Two electrons in a plane and a fixed charge of −2 in a trap: a lower bound from the local energy, built term by term

Electrons 1 and 2 move in the xy plane around a fixed centre of charge −2. Their distances from it are a and b, and from each other u, and ∇ acts on the coordinates of both. A harmonic trap of frequency 0.1 pulls both towards the centre. E is the ground-state energy. In atomic units
  H = −∇²/2 + V, with V = 2/a + 2/b + 1/u + a²/200 + b²/200.
A large variational calculation gives E ≈ 1.297083 (computed). The task is to prove a lower bound without a basis set.

The configurations are |a − b| ≤ u ≤ a + b. The cosines of the triangle's angles at 1, 2 and the centre are c₁ = (a² + u² − b²)/(2au), c₂ = (b² + u² − a²)/(2bu) and c = (a² + b² − u²)/(2ab). The lowest state is unique and has no nodes, so it is a function of a, b and u that is symmetric in a and b. With Δ = ∇²,
  |∇a|² = 1, |∇b|² = 1, |∇u|² = 2, ∇a·∇b = 0, ∇a·∇u = c₁, ∇b·∇u = c₂, Δa = 1/a, Δb = 1/b, Δu = 2/u.

The local energy of φ = exp(−S) is
  W = Hφ/φ = V + ΔS/2 − |∇S|²/2.
For any state ψ of this form, integration by parts gives ⟨ψ|H − W|ψ⟩ = ∫|∇ψ − ψ∇φ/φ|²/2 ≥ 0, so E ≥ inf W (Barta's inequality). Here S must be finite inside the region. It may have cusps, but no kink across a surface, which would add a delta function to W. W is concave in the coefficients of S, so optimizing them is a convex problem with one constraint for each configuration, and only a few constraints are active. Adding a multiple of f to S changes W at the rate Δf/2 − ∇S·∇f. It can raise the best bound by at most its coefficient times the sum of these rates, weighted by the active constraints' Lagrange multipliers. Limits are for ε → 0⁺. Where W diverges, the constraint is that its leading coefficient is not negative, and the rates are those of that coefficient. The rates use the printed coefficients. Multipliers and optimized values are only computed. The multipliers add up to 1, apart from those where W diverges, and negligible ones are left out. “Proved” means that W ≥ the bound, with its denominators cleared, was verified rigorously for all configurations by Bernstein subdivision. Proved bounds are rounded down, and the gaps and their percentages come from the bounds and E as printed.

Start with S = α(a + b) + βu + γ(a² + b²), for which
  W = (α + 4)/(2a) + (α + 4)/(2b) + (β + 1)/u + 4γ − β² + a²/200 + b²/200 − (α + 2γa)²/2 − (α + 2γb)²/2 − βc₁(α + 2γa) − βc₂(α + 2γb).
With γ = 0.05, β = −0.2 and α = −0.38, E ≥ 1.227 is proved, which leaves a gap of 0.070 to the computed E.
At the optimum, the active constraints are:
  (1) a = 6.15, b = 6.15, u = 11.2 (131° apart as seen from the centre): multiplier 1
  (2) a = 2/ε, b = 1/ε, u = 1/ε (both far away, in line on the same side of the centre): ε²W → 1/40 − 10γ², multiplier 2
Constraint (1) lies on a = b, where
  W = −β²(4b² − u²)/(4b²) + (α + 4)/b + (β + 1)/u + 4γ + b²/100 − (α + 0.5βu/b + 2γb)².

Each new term comes from a scan of simple ones, with constants sized from the variational wave function. Every candidate in turn is added, with all the coefficients roughly optimized, and one is picked by how much of the gap it closes, with a penalty for a long Δf. The other candidates shown are sampled afterwards, favouring those that gain, but leaving out any that beat it or nearly tie. Pairs of the candidates shown are tried too, though some may be skipped. A pair is kept only if it looks clearly better than those tried that include the term picked and have no tiny coefficient. The search also tries dropping a term that it added earlier, or changing any constant in it. These tries are reported only when they are adopted.

Round 1. About 100 candidates are tried for a term δf, including these:
  f = ln(2 + a) + ln(2 + b), Δf = 1/(a(2 + a)) − 1/(2 + a)² + 1/(b(2 + b)) − 1/(2 + b)².
  f = (a − b)²/(5 + u), Δf = 2(a − b)/(a(5 + u)) − 2(a − b)/(b(5 + u)) + 4/(5 + u) − 2(a − b)²/(u(5 + u)²) + 4(a − b)(c₂ − c₁)/(5 + u)² + 4(a − b)²/(5 + u)³.
  f = (a − b)²/(5 + a + b)³, Δf = 2(a − b)/(a(5 + a + b)³) − 2(a − b)/(b(5 + a + b)³) + 4/(5 + a + b)³ − 3(a − b)²/(a(5 + a + b)⁴) − 3(a − b)²/(b(5 + a + b)⁴) + 24(a − b)²/(5 + a + b)⁵.
  f = ln(10 + a − b + u) + ln(10 − a + b + u).
  f = au/(5 + a + u)² + bu/(5 + b + u)².
  f = ab/(a + b), Δf = a/(b(a + b)) + b/(a(a + b)) − 3a/(a + b)² − 3b/(a + b)² + 4ab/(a + b)³.
  f = u/(10 + a + b), Δf = 2/(u(10 + a + b)) − 2(c₁ + c₂)/(10 + a + b)² − u/(a(10 + a + b)²) − u/(b(10 + a + b)²) + 4u/(10 + a + b)³.
The rates are left out, because not all their weighted sums are reliable.
With all the coefficients optimized again:
  f | best δ | bound
  ln(2 + a) + ln(2 + b) | −4.4 | 1.283
  (a − b)²/(5 + u) | 0.24 | 1.259
  (a − b)²/(5 + a + b)³ | 85 | 1.260
  ln(10 + a − b + u) + ln(10 − a + b + u) | −6.1 | 1.269
  au/(5 + a + u)² + bu/(5 + b + u)² | −5.8 | 1.243
  ab/(a + b) | −0.75 | 1.259
  u/(10 + a + b) | −12 | 1.248
Keep ln(2 + a) + ln(2 + b), so that S = α(a + b) + βu + γ(a² + b²) + δ(ln(2 + a) + ln(2 + b)).
With δ = −4.4, γ = 0.047, β = −0.1 and α = 0.1, E ≥ 1.2826 is proved, which leaves a gap of 0.014.
At the optimum, the active constraints are:
  (1) a = 6.31, b = 6.2, u = 12.51 (in line on opposite sides of the centre): multiplier 0.73
  (2) a = 8, b = 3.1, u = 11.1 (in line on opposite sides of the centre): multiplier 0.17
  (3) a = 10.4, b = 10.4, u = 11 (64° apart as seen from the centre): multiplier 0.1
Constraint (1) lies on a = 0.5u + 0.5ℓ, b = 0.5u − 0.5ℓ for some ℓ, where
  W = (β + 1)/u + (u + ℓ)²/800 + (u − ℓ)²/800 + 4γ + δ/((2 + 0.5u + 0.5ℓ)(u + ℓ)) − δ/(2(2 + 0.5u + 0.5ℓ)²) + 2δ/((4 + u − ℓ)(u − ℓ)) − 2δ/(4 + u − ℓ)² + (α + 4)/(u + ℓ) + (α + 4)/(u − ℓ) − (α + β + γ(u + ℓ) + δ/(2 + 0.5u + 0.5ℓ))²/2 − (α + β + γ(u − ℓ) + 2δ/(4 + u − ℓ))²/2.

Round 2. About 100 candidates are tried for a term ηf, including these:
  f = (b − u)/(2 + a) + (a − u)/(2 + b), Δf = 1/(b(2 + a)) − 2/(u(2 + a)) − (b − u)/(a(2 + a)²) + 2c₁/(2 + a)² + 2(b − u)/(2 + a)³ + 1/(a(2 + b)) − 2/(u(2 + b)) − (a − u)/(b(2 + b)²) + 2c₂/(2 + b)² + 2(a − u)/(2 + b)³.
  f = ab/(30 + a + b + u), Δf = a/(b(30 + a + b + u)) + b/(a(30 + a + b + u)) − a(3 + 2c₂)/(30 + a + b + u)² − 2ab/(u(30 + a + b + u)²) − b(3 + 2c₁)/(30 + a + b + u)² + 4ab(2 + c₁ + c₂)/(30 + a + b + u)³.
  f = (a − b)²/(50 + a + b), Δf = 2(a − b)/(a(50 + a + b)) − 2(a − b)/(b(50 + a + b)) + 4/(50 + a + b) − (a − b)²/(a(50 + a + b)²) − (a − b)²/(b(50 + a + b)²) + 4(a − b)²/(50 + a + b)³.
  f = (b − u)³/(2 + a)² + (a − u)³/(2 + b)².
  f = ln(50 + u²), Δf = 8/(50 + u²) − 8u²/(50 + u²)².
One more from the sample is left out, because its weighted sum of rates is unreliable.
With all the coefficients optimized again:
  f | rates at (1), (2), (3) | weighted sum | best η | bound
  (b − u)/(2 + a) + (a − u)/(2 + b) | 0.025, 0.0053, −0.023 | 0.017 | 0.78 | 1.2911
  ab/(30 + a + b + u) | −0.000941, 0.0831, −0.166 | −0.0032 | −0.14 | 1.2833
  (a − b)²/(50 + a + b) | 0.032, −0.13, 0.028 | 0.0041 | no gain (meaning under about 1% of what is left to gain)
  (b − u)³/(2 + a)² + (a − u)³/(2 + b)² | 0.20, 0.081, −0.047 | 0.16 | 0.0091 | 1.2839
  ln(50 + u²) | −0.0086, 0.040, −0.066 | −0.0061 | −0.88 | 1.2863
Keep (b − u)/(2 + a) + (a − u)/(2 + b), so that S = α(a + b) + βu + γ(a² + b²) + δ(ln(2 + a) + ln(2 + b)) + η((b − u)/(2 + a) + (a − u)/(2 + b)).
With η = 0.8, δ = −3.8, γ = 0.05, β = −0.002 and α = −0.09, E ≥ 1.2909 is proved, which leaves a gap of 0.0062.
At the optimum, the active constraints are:
  (1) a = 7.05, b = 6.24, u = 11.61 (122° apart as seen from the centre): multiplier 0.63
  (2) a = 9.1, b = 3.8, u = 12.2 (138° apart as seen from the centre): multiplier 0.37
  (3) a = 2/ε, b = 1/ε, u = 1/ε (both far away, in line on the same side of the centre): ε²W → 1/40 − 10γ², multiplier 0.075

Round 3. About 100 candidates are tried for a term ζf, including these:
  f = (b − u)²/(2 + a) + (a − u)²/(2 + b).
  f = (a − b)²/(5 + a + b)², Δf = 2(a − b)/(a(5 + a + b)²) − 2(a − b)/(b(5 + a + b)²) + 4/(5 + a + b)² − 2(a − b)²/(a(5 + a + b)³) − 2(a − b)²/(b(5 + a + b)³) + 12(a − b)²/(5 + a + b)⁴.
  f = (a − b)²/(5 + u).
  f = ln(5 + u), Δf = 2/(u(5 + u)) − 2/(5 + u)².
With all the coefficients optimized again:
  f | rates at (1), (2), (3) | weighted sum | best ζ | bound
  (b − u)²/(2 + a) + (a − u)²/(2 + b) | 0.19, −0.086, 0 | 0.088 | 0.023 | 1.2928
  (a − b)²/(5 + a + b)² | 0.0054, −0.025, 0 | −0.0058 | −0.49 | 1.2936
  (a − b)²/(5 + u) | 0.11, −0.46, 0 | −0.10 | −0.027 | 1.2928
  ln(5 + u) | −0.0054, −0.0010, 0 | −0.0038 | −0.90 | 1.2940
Keep ln(5 + u), so that S = α(a + b) + βu + γ(a² + b²) + δ(ln(2 + a) + ln(2 + b)) + η((b − u)/(2 + a) + (a − u)/(2 + b)) + ζ ln(5 + u).
With ζ = −0.9, η = 0.7, δ = −3.83, γ = 0.05, β = 0.027 and α = −0.0697, E ≥ 1.2939 is proved, which leaves a gap of 0.0032.
At the optimum, the active constraints are:
  (1) a = 6.52, b = 6.52, u = 11.3 (120° apart as seen from the centre): multiplier 0.37
  (2) a = 6.24, b = 6.2, u = 10.74 (119° apart as seen from the centre): multiplier 0.23
  (3) a = 9, b = 9, u = 18 (in line on opposite sides of the centre): multiplier 0.17
  (4) a = 8.4, b = 3.1, u = 11.5 (in line on opposite sides of the centre): multiplier 0.14
  (5) a = 4.5, b = 4.5, u = 7.9 (123° apart as seen from the centre): multiplier 0.09
  (6) a = 2/ε, b = 1/ε, u = 1/ε (both far away, in line on the same side of the centre): ε²W → 1/40 − 10γ², multiplier 0.14
Constraint (3) lies on a = 0.5u, b = 0.5u, where
  W = (2α + β + 9)/u + 4γ + u²/400 + 2δ/(u(2 + 0.5u)) + (3η − δ)/(2 + 0.5u)² − ηu/(2 + 0.5u)³ + ζ/(u(5 + u)) − ζ/(5 + u)² − (α + β + γu + δ/(2 + 0.5u) − η/(2 + 0.5u) + 0.5ηu/(2 + 0.5u)² + ζ/(5 + u))².

Round 4. About 80 candidates are tried for a term κf, including these:
  f = au + bu, Δf = 2a/u + u/a + 2b/u + u/b + 2c₁ + 2c₂.
  f = (b − u)²/(5 + a)² + (a − u)²/(5 + b)².
  f = au/(5 + a + u)² + bu/(5 + b + u)².
  f = au/(5 + a + u) + bu/(5 + b + u).
  f = u/(5 + a + b), Δf = 2/(u(5 + a + b)) − 2(c₁ + c₂)/(5 + a + b)² − u/(a(5 + a + b)²) − u/(b(5 + a + b)²) + 4u/(5 + a + b)³.
One more from the sample is left out, because its weighted sum of rates is unreliable.
With all the coefficients optimized again:
  f | rates at (1), (2), (3), (4), (5), (6) | weighted sum | best κ | bound
  au + bu | 1.6, 3.9, −28, 11, 14, −0.6 | −0.56 | no gain
  (b − u)²/(5 + a)² + (a − u)²/(5 + b)² | 0.012, 0.016, −0.040, 0.0050, 0.039, 0 | 0.0055 | 0.24 | 1.2950
  au/(5 + a + u)² + bu/(5 + b + u)² | −0.00267, −0.00181, −0.00541, 0.0103, 0.00738, 0 | −0.00022 | −4.2 | 1.2944
  au/(5 + a + u) + bu/(5 + b + u) | −0.0244, 0.0399, −0.549, 0.342, 0.443, 0 | −0.0054 | −0.094 | 1.2942
  u/(5 + a + b) | 0.00091, 0.0026, −0.011, −0.0020, 0.018, 0 | 0.00040 | 3.7 | 1.2951
Keep u/(5 + a + b), so that S = α(a + b) + βu + γ(a² + b²) + δ(ln(2 + a) + ln(2 + b)) + η((b − u)/(2 + a) + (a − u)/(2 + b)) + ζ ln(5 + u) + κu/(5 + a + b).
With κ = 3.6, ζ = −2.9, η = 1.07, δ = −3.66, γ = 0.04955, β = 0.018 and α = −0.0103, E ≥ 1.295 is proved, which leaves a gap of 0.0021.
At the optimum, the active constraints are:
  (1) a = 6.27, b = 6.27, u = 11 (123° apart as seen from the centre): multiplier 0.45
  (2) a = 7.27, b = 3.85, u = 10.51 (140° apart as seen from the centre): multiplier 0.36
  (3) a = 9.3, b = 9.3, u = 18.6 (in line on opposite sides of the centre): multiplier 0.17
  (4) a = 8.4, b = 8.4, u = 6.4 (45° apart as seen from the centre): multiplier 0.02

Round 5. About 70 candidates are tried for a term νf, including these:
  f = (a − b)²/(30 + u), Δf = 2(a − b)/(a(30 + u)) − 2(a − b)/(b(30 + u)) + 4/(30 + u) − 2(a − b)²/(u(30 + u)²) + 4(a − b)(c₂ − c₁)/(30 + u)² + 4(a − b)²/(30 + u)³.
  f = ab/(100 + a + b + u), Δf = a/(b(100 + a + b + u)) + b/(a(100 + a + b + u)) − a(3 + 2c₂)/(100 + a + b + u)² − 2ab/(u(100 + a + b + u)²) − b(3 + 2c₁)/(100 + a + b + u)² + 4ab(2 + c₁ + c₂)/(100 + a + b + u)³.
  f = (a − b)²/(50 + a + b).
  f = b²/(a + u) + a²/(b + u), Δf = 4/(a + u) − b²/(a(a + u)²) − 2b²/(u(a + u)²) − 4bc₂/(a + u)² + 2b²(3 + 2c₁)/(a + u)³ + 4/(b + u) − a²/(b(b + u)²) − 2a²/(u(b + u)²) − 4ac₁/(b + u)² + 2a²(3 + 2c₂)/(b + u)³.
  f = u², Δf = 8.
One more from the sample is left out, because its weighted sum of rates is unreliable.
With all the coefficients optimized again:
  f | rates at (1), (2), (3), (4) | weighted sum | best ν | bound
  (a − b)²/(30 + u) | 0.049, −0.065, 0.041, 0.055 | 0.0067 | 0.029 | 1.29516
  ab/(100 + a + b + u) | 0.000938, 0.0250, −0.0535, −0.0460 | −0.00059 | −0.15 | 1.29512
  (a − b)²/(50 + a + b) | 0.032, −0.042, 0.029, 0.030 | 0.0048 | 0.039 | 1.29515
  b²/(a + u) + a²/(b + u) | 0.12, 0.0046, −0.22, −0.52 | 0.0079 | 0.018 | 1.29513
  u² | 4.2, 8.8, −33, 6.2 | −0.43 | −0.0010 | 1.29544
Keep u², so that S = α(a + b) + βu + γ(a² + b²) + δ(ln(2 + a) + ln(2 + b)) + η((b − u)/(2 + a) + (a − u)/(2 + b)) + ζ ln(5 + u) + κu/(5 + a + b) + νu².
With ν = −0.001, κ = 3.4, ζ = −3.46, η = 1.05, δ = −3.62, γ = 0.05, β = 0.08 and α = −0.0237, E ≥ 1.29538 is proved, which leaves a gap of 0.0017.

So far, S = −0.0237(a + b) + 0.08u + 0.05(a² + b²) − 3.62(ln(2 + a) + ln(2 + b)) + 1.05((b − u)/(2 + a) + (a − u)/(2 + b)) − 3.46 ln(5 + u) + 3.4u/(5 + a + b) − 0.001u²
gives E ≥ 1.29538. The gap is 2.4% of the first one. Optimized, all the terms give 1.29544, and leaving out one that was added earlier would give:
  without ln(2 + a) + ln(2 + b): 1.245
  without (b − u)/(2 + a) + (a − u)/(2 + b): 1.2891
  without ln(5 + u): 1.2932
  without u/(5 + a + b): 1.2941

The search went further. Those steps are left out, as each gained little or was not proved, but they did lead to a better bound. The best one proved is E ≥ 1.29548, which leaves a gap of 0.0016, and comes from
  S = −0.0182(a + b) + 0.078u + 0.05(a² + b²) − 3.7(ln(2 + a) + ln(2 + b)) + 1.15((b − u)/(2 + a) + (a − u)/(2 + b)) − 3.42 ln(5 + u) + 3.8u/(5 + a + b) − 0.001u² − 3(a − b)²/(5 + a + b)³.